A one-dimensional mixture of four Bose gases with contact repulsion

Spinless particles fill an infinite line, with ħ = 1, total density 1 and pair potentials λc δ(x − x′). We bound the ground-state energy per particle, E, at λ = 0.05, 0.2, 1 and 5.

Species | Density | Mass | c with A | c with B | c with C | c with D
A (boson) | 0.1 | 1 | 5 | 2 | 2 | 4
B (boson) | 0.3 | 1 | 2 | 2 | 1 | 2
C (boson) | 0.3 | 1 | 2 | 1 | 4 | 4
D (boson) | 0.3 | 1 | 4 | 2 | 4 | 4

Bounds on E and e(γ) are rounded outwards (lower ones down, upper ones up). Gaps come from the printed numbers.

A Lieb–Liniger gas of density n, inverse mass μ and coupling g has the energy density μn³e(γ)/2, with γ = g/(μn). Here e rises from γ at weak coupling to π²/3, and is enclosed from its integral equation, at the unrounded γ. The lowest state of any symmetry is bosonic, so this is a lower bound for any set of species that share μ and g. Split H into such pieces, where the μ's of those that hold a species add to at most its 1/mass, and the g's of those that hold a pair to at most its λc. The pieces' energies add to a lower bound.

λ | Piece | n | μ | g | γ | e(γ) ≥ | Energy
0.05 | ABCD | 1 | 0.33 | 0.05 | 0.152 | 0.1279 | 0.02110
0.05 | ABD | 0.7 | 0.26 | 0.05 | 0.275 | 0.2184 | 0.00974
0.05 | ACD | 0.7 | 0.21 | 0.05 | 0.340 | 0.2633 | 0.00948
0.05 | CD | 0.6 | 0.199 | 0.05 | 0.419 | 0.3150 | 0.00677
0.05 | A | 0.1 | 0.2 | 0.1 | 5.00 | 1.768 | 0.00018
0.05 | C | 0.3 | 0.261 | 0.05 | 0.639 | 0.4480 | 0.00158
So E ≥ 0.0488. Unused coupling: AD 0.05, CD 0.05.
0.2 | ABCD | 1 | 0.34 | 0.2 | 0.588 | 0.41890 | 0.07121
0.2 | ABD | 0.7 | 0.26 | 0.2 | 1.10 | 0.68663 | 0.03062
0.2 | ACD | 0.7 | 0.22 | 0.2 | 1.30 | 0.77728 | 0.02933
0.2 | CD | 0.6 | 0.176 | 0.2 | 1.89 | 1.0128 | 0.01925
0.2 | A | 0.1 | 0.18 | 0.4 | 22.2 | 2.7730 | 0.00025
0.2 | C | 0.3 | 0.264 | 0.2 | 2.53 | 1.2192 | 0.00435
So E ≥ 0.1550. Unused coupling: AD 0.2, CD 0.2.
1 | ABCD | 1 | 0.43 | 1 | 2.33 | 1.158 | 0.2490
1 | ABD | 0.7 | 0.21 | 0.85 | 5.78 | 1.888 | 0.0680
1 | ACD | 0.7 | 0.21 | 1 | 6.80 | 2.019 | 0.0727
1 | AB | 0.4 | 0.149 | 0.12 | 2.01 | 1.054 | 0.0050
1 | CD | 0.6 | 0.149 | 1.15 | 12.9 | 2.479 | 0.0399
1 | A | 0.1 | 0.001 | 2.03 | 20300 | 3.288 | 2×10⁻⁶
1 | B | 0.3 | 0.211 | 0.03 | 0.474 | 0.3498 | 0.0010
1 | C | 0.3 | 0.211 | 0.85 | 13.4 | 2.505 | 0.0071
So E ≥ 0.442. Unused coupling: AB 0.03, AD 1.15, BD 0.15, CD 0.85.
5 | ABCD | 1 | 0.82 | 5 | 6.10 | 1.931 | 0.7917
5 | ABD | 0.7 | 0.09 | 4.3 | 68.3 | 3.105 | 0.0479
5 | ACD | 0.7 | 0.087 | 5 | 82.1 | 3.135 | 0.0468
5 | A | 0.1 | 0.003 | 10.7 | 35700 | 3.288 | 5×10⁻⁶
5 | B | 0.3 | 0.09 | 0.7 | 25.9 | 2.838 | 0.0034
5 | C | 0.3 | 0.093 | 10 | 358 | 3.253 | 0.0041
5 | D | 0.3 | 0.003 | 5.7 | 6330 | 3.287 | 0.0001
So E ≥ 0.894. Unused coupling: AB 0.7, AD 5.7, BD 0.7, CD 10.

From above, a group of species shares one Lieb–Liniger wavefunction, with μ averaged over its particles and g over its pairs. Groups that overlap are independent, and add the mean field λc n n′ for each two of their species. Separate domains divide the line; n is then the density inside one, and its energy is weighted by its share.

λ | Group | Domain (share) | n | μ | g | γ | e(γ) ≤ | Energy
0.05 | AB | 1 (0.63) | 40/63 | 1 | 7/64 | 0.172 | 0.1439 | 0.01160
0.05 | C | 1 (0.63) | 10/21 | 1 | 0.2 | 0.420 | 0.3159 | 0.01074
0.05 | D | 2 (0.37) | 30/37 | 1 | 0.2 | 0.247 | 0.1987 | 0.01959
Mean field adds 0.01190, so E ≤ 0.0539.
0.2 | AB | 1 (0.63) | 40/63 | 1 | 7/16 | 0.689 | 0.4767 | 0.03843
0.2 | C | 1 (0.63) | 10/21 | 1 | 0.8 | 1.68 | 0.9336 | 0.03176
0.2 | D | 2 (0.37) | 30/37 | 1 | 0.8 | 0.987 | 0.6327 | 0.06239
Mean field adds 0.04762, so E ≤ 0.1802.
1 | AD | 1 (0.47) | 40/47 | 1 | 65/16 | 4.77 | 1.731 | 0.2508
1 | B | 2 (0.53) | 30/53 | 1 | 2 | 3.53 | 1.484 | 0.0713
1 | C | 2 (0.53) | 30/53 | 1 | 4 | 7.07 | 2.050 | 0.0985
Mean field adds 0.1698, so E ≤ 0.591.
5 | ABC | 1 (0.68) | 35/34 | 1 | 505/49 | 10.0 | 2.312 | 0.8575
5 | D | 2 (0.32) | 15/16 | 1 | 20 | 21.3 | 2.755 | 0.3632
So E ≤ 1.221.

Method | λ = 0.05 | λ = 0.2 | λ = 1 | λ = 5
E ≥, pieces of one species (0.04 s per λ) | 0.0166 | 0.0458 | 0.096 | 0.124
E ≥, pieces of up to two species (0.1 s) | 0.0357 | 0.1093 | 0.284 | 0.450
E ≥, pieces of up to three species (0.2 s) | 0.0474 | 0.1491 | 0.412 | 0.739
E ≥, pieces of up to four species (0.2 s) | 0.0488 | 0.1550 | 0.442 | 0.894
E ≤, all independent | 0.0602 | 0.2199 | 0.967 | 4.475
E ≤, one group | 0.0574 | 0.1946 | 0.634 | 1.254
E ≤, all apart | 0.0708 | 0.2331 | 0.709 | 1.301
E ≤, best grouping | 0.0539 | 0.1802 | 0.591 | 1.221
best gap/upper bound | 9.5% | 14% | 25% | 27%